Choosing N-representability conditions beyond P, Q and G: 8 electrons in 7 orbitals of NiH(CN)₃²⁻ with its Ni–C3, Ni–C5 and Ni–C7 bonds stretched to 3.55 Å

NiH(CN)₃²⁻, square planar at the metal, with its Ni–C3, Ni–C5 and Ni–C7 bonds stretched from 1.84 to 3.55 Å. Bond lengths in Å: Ni–H 1.52; C5–N6 1.17. We keep 8 electrons in 7 atom-centred combinations of RHF/6-31G orbitals, and freeze the other 62. They are 1 = sp(C5), 2 = sp(C7), 3 = sd(Ni→H), 4 = s(H), 5 = p(C5), 6 = p(N6), 7 = sd(Ni).

H = Σ h_pq E_pq + ½ Σ (pq|rs)(E_pq E_rs − δ_qr E_ps), where E_pq = a_p†a_q + b_p†b_q, and a and b annihilate up and down electrons. Our bounds are for this finite model, defined by these rounded integrals, with h_pq = h_qp, (pq|rs) = (qp|rs) = (rs|pq) and all others zero. Repulsion integrals under 2 were replaced by their mean field. All energies are in millihartree.
h11 = −2007, h22 = −1431, h33 = −1282, h44 = −1619, h55 = −1787, h66 = −1478, h77 = −1386, h12 = −10, h13 = −28, h15 = −13, h16 = −1, h17 = −19, h23 = −11, h24 = 3, h27 = −7, h34 = −204, h35 = 1, h37 = 61, h45 = −4, h46 = 2, h47 = 10, h56 = −163
(11|11) = 603, (11|22) = 90, (11|33) = 169, (11|44) = 155, (11|55) = 537, (11|66) = 293, (11|77) = 174, (22|22) = 603, (22|33) = 169, (22|44) = 155, (22|55) = 81, (22|66) = 68, (22|77) = 174, (33|33) = 409, (33|44) = 301, (33|55) = 146, (33|66) = 110, (33|77) = 488, (44|44) = 655, (44|55) = 137, (44|66) = 106, (44|77) = 314, (55|55) = 618, (55|66) = 366, (55|77) = 149, (66|66) = 731, (66|77) = 112, (77|77) = 653
(13|13) = 2, (15|15) = 84, (16|16) = 2, (23|23) = 2, (34|34) = 14, (37|37) = 119, (47|47) = 5, (56|56) = 6
(11|12) = 6, (11|13) = 6, (11|14) = 5, (11|17) = 3, (11|23) = −7, (11|27) = −6, (11|56) = −17, (22|12) = 6, (22|13) = −7, (22|17) = −6, (22|23) = 6, (22|24) = 5, (22|27) = 3, (33|13) = −5, (33|17) = −6, (33|23) = −5, (33|27) = −6, (33|37) = −124, (33|47) = 16, (33|56) = −2, (44|13) = −5, (44|14) = 3, (44|15) = 6, (44|17) = −3, (44|23) = −5, (44|24) = 3, (44|27) = −3, (44|34) = 25, (44|37) = −46, (44|45) = −2, (44|47) = −8, (55|12) = 6, (55|13) = 5, (55|14) = 4, (55|17) = 2, (55|23) = −5, (55|27) = −5, (55|45) = −2, (55|56) = −11, (66|12) = 2, (66|13) = 4, (66|17) = 2, (66|23) = −3, (66|27) = −3, (66|56) = −18, (77|13) = −5, (77|17) = −9, (77|23) = −5, (77|27) = −9, (77|34) = −2, (77|37) = −206, (77|47) = 30, (77|56) = −2
(15|16) = −8, (15|34) = 2, (17|37) = 3, (27|37) = 3, (34|37) = 3, (37|47) = −14

How cheaply can we bound the energy E of the lowest singlet to within 0.3? The variational 2-RDM (two-electron reduced density matrix) lower bound, or bootstrap, is a semidefinite program. Its unknowns are the one- and two-body moments (expectation values), and it minimizes ⟨H⟩ under conditions that the true state meets. The moments that it finds, the minimizer, need not be those of any state. They can be taken real, and averaged over spin rotations. We start with the sum rules ⟨N⟩ = 8, ⟨E_pq N⟩ = 8⟨E_pq⟩ and ⟨S²⟩ = 0, and with ⟨O†O⟩ ≥ 0 for every O that removes two electrons (the P condition), adds two (Q) or moves one (G). At each step we try further conditions, going on to larger ones, up to a limit, if none gains much. We shortlist them by their results, and from that list keep the cheapest that meets the target, or else the cheapest that gains at least half as much as the best.

For orbital 1, say, α1 = a1†a1, β1 = b1†b1, α1′ = 1 − α1, n1 = E11, m1 = 2 − n1, q1 = n1 − 1, S1 is its spin, and z1 and s1 project on zero and single occupation. A configuration lists the number of electrons in each orbital. The upper bound comes from a trial state, here the lowest singlet eigenvector, at −7789.300. Its main configurations, with their weights rounded down, are 2211110 28.6%, 2202110 24.5%, 2211020 11.4%, 2202020 9.6%, 2211200 4.3%, 2202200 3.6%. Numbers are computed in floating point unless they are called proved. Proved bounds are rounded outwards. Unproved energies and gains can be off by 1 in their last digit, as we round them so that they add up. Working uses the printed numbers, an expectation value given without working uses the unrounded moments, and a 0 may be a small number rounded.

Step 1. P, Q and G give −7791.906, which leaves a gap of 2.606. We show a few of the moments, rounded, in units of 10⁻⁴. We mostly pick ones that differ a lot from the trial state's, or that a test below depends on.
moment | meaning | trial state | minimizer
m1 | holes in sp(C5) | 706 | 885
n7 | electrons in sd(Ni) | 834 | 1014
s6 | p(N6) singly occupied | 6480 | 6517
m1q5 | holes in sp(C5) times excess electrons in p(C5) | 28 | 130
S1·S6 | spin correlation of sp(C5) and p(N6) | −48 | −102
E73 | an electron from sd(Ni→H) to sd(Ni) | −126 | −57
E51² | a pair from sp(C5) to p(C5) | −443 | −602
Against the trial state, the minimizer changes the terms of H that move no electrons by −1.51. Among the others, it saves most on moving a pair from sp(C5) to p(C5) (−1.34), then an electron from sd(Ni→H) to sd(Ni) (−1.25), then an electron from sp(C5) to sd(Ni) (−0.85).

To find the numbered tests, we scan thousands of simple inequalities at the minimizer, and pick a few that it breaks, favouring short ones with a large estimated gain.

(1) X = α5 + α6 − α1′ takes integer values, so X(X − 1) ≥ 0.
⟨½X(X − 1)⟩ = ⟨α1′ − α1′α5 − α1′α6 + α5α6⟩ = 442 − 224 − 254 + 14 = −22, which is impossible. The trial state gives 0.3.

(2) X = m1 − q5 − q6, or 4 less the electrons in sp(C5), p(C5) and p(N6), takes integer values, so X² ≥ X.
⟨X⟩ = ⟨m1 − q5 − q6⟩ = 885 − (−1500) − 1492 = 893
⟨X²⟩ = ⟨2 + m1 + 2 z1 − s5 − s6 − 2 m1q5 − 2 m1q6 + 2 q5q6⟩ = 20000 + 885 + 2(37) − 6471 − 6517 − 2(130) − 2(−7) + 2(−3470) = 785
⟨½X(X − 1)⟩ = ½(785) − ½(893) = −54, which is impossible. The trial state gives 4.4.

Erdahl's T1 condition is ⟨O†O + OO†⟩ ≥ 0 for any sum O of products of three annihilators. The three-body terms cancel. T2 is like T1, but for products of a creator followed by two annihilators. Braces limit O to some orbitals. Three sets in braces give the orbitals for each of O's three factors. Doublet or quartet limits O to that spin. We can ask that a few orbitals have a positive reduced density matrix, with only the electron numbers and spins that the other orbitals can complete. Its higher moments are new unknowns, shared with any other condition on those orbitals.
A condition's cost is its number of Lagrange multipliers: one for an equation or inequality, and r(r + 1)/2 for each spin block with r rows, which makes 3724 for P, Q and G. Its least eigenvalue is that of its matrix at the current minimizer, in the moments' units, with a row for each distinct product of operators. Its gain is the rise in the bound when we add it and solve again. A density matrix has a row for each allowed state. Higher moments are chosen to make the least eigenvalue as large as possible, even where kept conditions share them.
To search for good orbitals for a type of condition, we estimate the gains of many choices, solve with up to three of the most promising, and list the best. Other candidates may just take the orbitals of a numbered test. In all we solve with 16 conditions, and list 8.
condition | cost | least eigenvalue | gain
(1) alone | 1 | – | 0.681
(2) alone | 1 | – | 1.065
density matrix of {1,5,6} | 105 | −2.8 | 1.908
doublet T1 on {5,6}{1,3,5}{1,3,6} | 171 | −38 | 1.512
T1 on {1,3,5,6} | 220 | −38 | 1.762
density matrices of all pairs | 315 | −0.80 | 0.019
T2 on {1,5,6}†{1,6}{1,5,6} | 345 | −25 | 0.843
quartet T2 on {1,3,5,6,7}†{1,6,7}{5,6,7} | 465 | −38 | 0.851
We keep (2) alone, and the gap falls to 1.541.

Step 2. The unit is now 10⁻⁵.
moment | meaning | trial state | minimizer
m1 | holes in sp(C5) | 7056 | 8384
q3n7 | excess electrons in sd(Ni→H) times electrons in sd(Ni) | −3705 | −4429
S1·S7 | spin correlation of sp(C5) and sd(Ni) | −3006 | −3684
E73 | an electron from sd(Ni→H) to sd(Ni) | −1260 | −816
E51E61 | electrons from sp(C5) to p(C5) and from sp(C5) to p(N6) | 4972 | 5764

(3) X = α3 + α4 + α7 − 1 takes integer values, so X(X − 1) ≥ 0.
⟨½X(X − 1)⟩ = ⟨1 − α3 − α4 − α7 + α3α4 + α3α7 + α4α7⟩ = 100000 − 32655 − 69368 − 4812 + 2416 + 1271 + 3068 = −80, which is impossible. The trial state gives 3.3.

(4) This tests the amplitude for moving an electron from p(C5) to p(N6) with the T1 operators u = a5a6b6, v = a1b1a5 and w = a1b1a6, writing (u,v) for ⟨u†v + vu†⟩.
(u,u) = ⟨α5α6β6 + α5′α6′β6′⟩ = ⟨1 − α5 − α6 − β6 + α5α6 + α5β6 + α6β6⟩ = 100000 − 42595 − 57489 − 57489 + 109 + 32489 + 25038 = 63
(v,v) = ⟨α1β1α5 + α1′β1′α5′⟩ = ⟨α5 + α1′β1′ − α1′α5 − β1′α5⟩ = 42595 + 399 − 2023 − 2557 = 38414
(w,w) = ⟨α1β1α6 + α1′β1′α6′⟩ = ⟨α6 + α1′β1′ − α1′α6 − β1′α6⟩ = 57489 + 399 − 2357 − 1785 = 53746
(u,v) = ⟨a6†b6†b1a1⟩ = −1589
(u,w) = ⟨−a5†b6†b1a1⟩ = −2882
(v,w) = ⟨a6†a5 − a6†a5α1′ − a6†a5β1′⟩ = 46330 − 1669 − 1679 = 42982
For O = 6u − v + w, (O,O) = 36(63) + 38414 + 53746 − 12(−1589) + 12(−2882) − 2(42982) = −7052, which is impossible. The trial state gives 592.

We solve with 14 conditions, and list 10.
condition | cost | least eigenvalue | gain
(4) with any coefficients | 6 | −204 | 0.498
T1 on {1,5}{1,6}{1,6} | 22 | −205 | 0.632
(3) for every choice of orbitals | 35 | – | 0.143
density matrix of {1,5,6} | 105 | −20 | 0.843
density matrix of {3,4,7} | 105 | −8.5 | 0.320
T1 on {1,4,5,6} | 220 | −225 | 0.800
quartet T2 on {1,5,6,7} | 300 | −213 | 0.372
density matrices of {1,5,6}, {3,4,7} and {5,6,7} | 315 | −20 | 0.918
density matrices of all pairs | 315 | −0.99 | 0.001
T2 on {1,5,6}†{1,5}{1,5,6} | 345 | −173 | 0.437
We keep (4) with any coefficients, and the gap falls to 1.043.

Step 3. The unit is now 10⁻⁴.
moment | meaning | trial state | minimizer
m1 | holes in sp(C5) | 706 | 780
m1q5 | holes in sp(C5) times excess electrons in p(C5) | 28 | 58
S1·S6 | spin correlation of sp(C5) and p(N6) | −48 | −68
S1·S7 | spin correlation of sp(C5) and sd(Ni) | −301 | −341
E73 | an electron from sd(Ni→H) to sd(Ni) | −126 | −100

(5) This tests the amplitude for moving two electrons from sp(C5) and p(N6) to sd(Ni→H) and s(H) with the T1 operators u = a1a5a6 and v = a3a4a5.
(u,u) = ⟨α1α5α6 + α1′α5′α6′⟩ = ⟨α1′ − α1′α5 − α1′α6 + α5α6⟩ = 390 − 189 − 226 + 18 = −7, which is already impossible
(v,v) = ⟨α3α4α5 + α3′α4′α5′⟩ = ⟨1 − α3 − α4 − α5 + α3α4 + α3α5 + α4α5⟩ = 10000 − 3262 − 6935 − 4260 + 236 + 1393 + 2951 = 123
(u,v) = ⟨−a3†a4†a6a1⟩ = 8
For O = 15u − v, (O,O) = 225(−7) + 123 − 30(8) = −1692, which is impossible. The trial state gives 84.

We solve with 13 conditions, and list 8.
condition | cost | least eigenvalue | gain
(5) with any coefficients | 3 | −6.8 | 0.106
T1 on {5}{1,3}{4,6} | 46 | −8.4 | 0.179
T2 on {5,6}†{1}{4,5,6} | 99 | −8.6 | 0.066
density matrix of {1,5,6} | 105 | −0.85 | 0.345
quartet T2 on {1,5,6,7}†{1,5,6}{3,5,6} | 300 | −6.8 | 0.108
density matrices of {1,5,6}, {3,4,7} and {5,6,7} | 315 | −0.85 | 0.420
density matrices of {1,3,4}, {1,5,6} and {3,4,7} | 315 | −2.0 | 0.458
doublet T1 on {1,5}{4,5,6}{1,4,6,7} | 435 | −12 | 0.267
We keep the density matrix of {1,5,6}, and the gap falls to 0.698.

Step 4.
moment | meaning | trial state | minimizer
m1 | holes in sp(C5) | 706 | 743
m1q5 | holes in sp(C5) times excess electrons in p(C5) | 28 | 40
S1·S4 | spin correlation of sp(C5) and s(H) | −52 | −66
S1·S6 | spin correlation of sp(C5) and p(N6) | −48 | −58
E73 | an electron from sd(Ni→H) to sd(Ni) | −126 | −112
Against the trial state, the minimizer changes the terms of H that move no electrons by +0.47. Among the others, it saves most on moving an electron from sd(Ni→H) to sd(Ni) (−0.48), then an electron from sp(C5) to sd(Ni) (−0.35), then an electron from sp(C5) to sd(Ni→H) (−0.29).

(6) This tests the amplitude for moving two electrons from sp(C5) and p(C5) to sd(Ni→H) and s(H) with the T1 operators u = a1a5a6 and v = a3a4a6.
(u,u) = ⟨α1α5α6 + α1′α5′α6′⟩ = ⟨α1′ − α1′α5 − α1′α6 + α5α6⟩ = 372 − 179 − 218 + 25 = 0
(v,v) = ⟨α3α4α6 + α3′α4′α6′⟩ = ⟨1 − α3 − α4 − α6 + α3α4 + α3α6 + α4α6⟩ = 10000 − 3255 − 6933 − 5757 + 230 + 1873 + 3982 = 140
(u,v) = ⟨a3†a4†a5a1⟩ = 13
For O = 16u − v, (O,O) = 256(0) + 140 − 32(13) = −276, which is impossible. The trial state gives 82. Mixing in 276/358 ≈ 77% of the trial state would repair it, so alone it can close at most that much of the gap.

We solve with 25 conditions, and list 12.
condition | cost | least eigenvalue | gain
(6) alone | 1 | – | 0.021
T1 on {6}{1,3}{4,5} | 46 | −3.2 | 0.071
density matrix of {3,4,7} | 105 | −0.28 | 0.073
T1 on {3,4,5,7} | 220 | −4.1 | 0.120
doublet T1 on {3,7}{3,4,7}{2,3,4,5} | 300 | −4.8 | 0.095
density matrices of {1,3,4}, {2,3,7} and {3,4,7} | 315 | −1.3 | 0.120
density matrices of {1,3,4}, {1,5,6} and {3,4,7} | 315 | −1.3 | 0.113
quartet T2 on {1,2,3,4,7}†{1,4,7}{3,4,7} | 465 | −14 | 0.037
quartet T2 on {1,2,3,4}†{1,4,5,7}{3,4,5,7} | 820 | −13 | 0.051
T1 on {2,3,4,5,7} | 875 | −5.2 | 0.182
density matrix of {3,4,6,7} | 902 | −0.17 | 0.227
T1 on {4,6}{1,3,7}{1,3,4,5,6,7} | 1023 | −4.7 | 0.197
We keep T1 on {3,4,5,7}, and the gap falls to 0.578.

Step 5.
moment | meaning | trial state | minimizer
m1 | holes in sp(C5) | 706 | 742
n7 | electrons in sd(Ni) | 834 | 873
S1·S7 | spin correlation of sp(C5) and sd(Ni) | −301 | −319
E71 | an electron from sp(C5) to sd(Ni) | 2750 | 2821
E73 | an electron from sd(Ni→H) to sd(Ni) | −126 | −115

The stability condition is ⟨[O†, [H, O]]⟩ ≥ 0 for every combination O of the E_pq, which keeps N and S and so can't lower the energy.
We solve with 19 conditions, and list 10.
condition | cost | least eigenvalue | gain
T1 on {1,4,5,6} | 220 | −3.0 | 0.059
quartet T2 on {1,3,4,7} | 300 | −15 | 0.022
density matrices of {1,3,4}, {2,3,7} and {3,4,7} | 315 | −1.4 | 0.095
density matrix of {1,3,4,7} | 902 | −0.66 | 0.180
density matrix of {3,4,6,7} | 902 | −0.11 | 0.109
T2 on {1,3,4,5,6,7}†{1,4}{3,4} | 1074 | −15 | 0.022
stability condition | 1225 | – | 0.000
T2 on {1,2,3,4,5,6,7}†{1,5,6}{1,5,6} | 2247 | −6.7 | 0.033
T1 on {1,3,5,7}{1,4,5,6}{3,4,5,6,7} | 2421 | −11 | 0.214
T1 on {1,2,3,4,5,7} | 2695 | −11 | 0.207
We keep the density matrix of {1,3,4,7}, and the gap falls to 0.398.

Step 6.
moment | meaning | trial state | minimizer
S4·S5 | spin correlation of s(H) and p(C5) | −7 | −25
S4·S6 | spin correlation of s(H) and p(N6) | 5 | 23
E71 | an electron from sp(C5) to sd(Ni) | 2750 | 2789
E73 | an electron from sd(Ni→H) to sd(Ni) | −126 | −121
E63E56 | electrons from sd(Ni→H) to p(N6) and from p(N6) to p(C5) | −113 | −244

(7) This tests the amplitude for moving an electron from sd(Ni→H) to p(C5) with the T1 operators u = a1a5a6, v = a5a6a7 and w = a1a3a6.
(u,u) = ⟨α1α5α6 + α1′α5′α6′⟩ = ⟨α1′ − α1′α5 − α1′α6 + α5α6⟩ = 0
(v,v) = ⟨α5α6α7 + α5′α6′α7′⟩ = ⟨1 − α5 − α6 − α7 + α5α6 + α5α7 + α6α7⟩ = 1
(w,w) = ⟨α1α3α6 + α1′α3′α6′⟩ = ⟨α1′ − α1′α3 − α1′α6 + α3α6⟩ = 1820
(u,v) = ⟨−a7†a1 + a7†a1α5 + a7†a1α6⟩ = 0
(u,w) = ⟨−a5†a3α1′ + a5†a3α6⟩ = 53
(v,w) = ⟨−a5†a7†a3a1⟩ = 17
For O = 20u + 3v − w, (O,O) = 400(0) + 9(1) + 1820 + 120(0) − 40(53) − 6(17) = −393, which is impossible. The trial state gives 1022. So alone it can close at most 393/1415 ≈ 28% of the gap.

We solve with 10 conditions, and list 5.
condition | cost | least eigenvalue | gain
(7) alone | 1 | – | 0.007
quartet T2 on {1,3,5,6}†{1,5,6,7}{2,5,6,7} | 820 | −1.6 | 0.011
density matrix of {1,4,5,6} | 902 | −0.07 | 0.164
T1 on {1,3,5,7}{1,4,5,6}{3,4,5,6,7} | 2421 | −5.1 | 0.158
T1 on {1,2,3,5,6,7} | 2695 | −5.2 | 0.157
We keep the density matrix of {1,4,5,6}, and the gap falls to 0.234.

T2′ extends T2 by letting each of its two squares add its own single annihilators, on any of the same orbitals, to O.
These six additions cost 2136, and meet the target. Leaving out each addition in turn would lose 0.000, 0.000, 0.000, 0.006, 0.147 and 0.164. So T1 on {3,4,5,7}, the costliest that the target can spare, could now be dropped, which would save 220 and leave a gap of 0.240. For comparison, P, Q and G would leave 0.263 with all of T1 at a cost of 6958, or 0.009 with all of T2′ at a cost of 74781.

For the conditions that we kept, the Lagrange multipliers write H as a constant plus terms with nonnegative expectation values (a sum-of-squares certificate, too long to print). Rounding them and the trial state, checking in exact arithmetic and rounding the result outwards proves −7789.535 ≤ E ≤ −7789.300.
Evaluating the certificate in the trial state shows where the remaining gap is, rounded so as to add up: 0.042 in P, 0.072 in Q, 0.084 in G, 0.001 in T1 on {3,4,5,7}, 0.016 in the density matrix of {1,3,4,7} and 0.019 in the density matrix of {1,4,5,6}. The other conditions have under 0.001 each.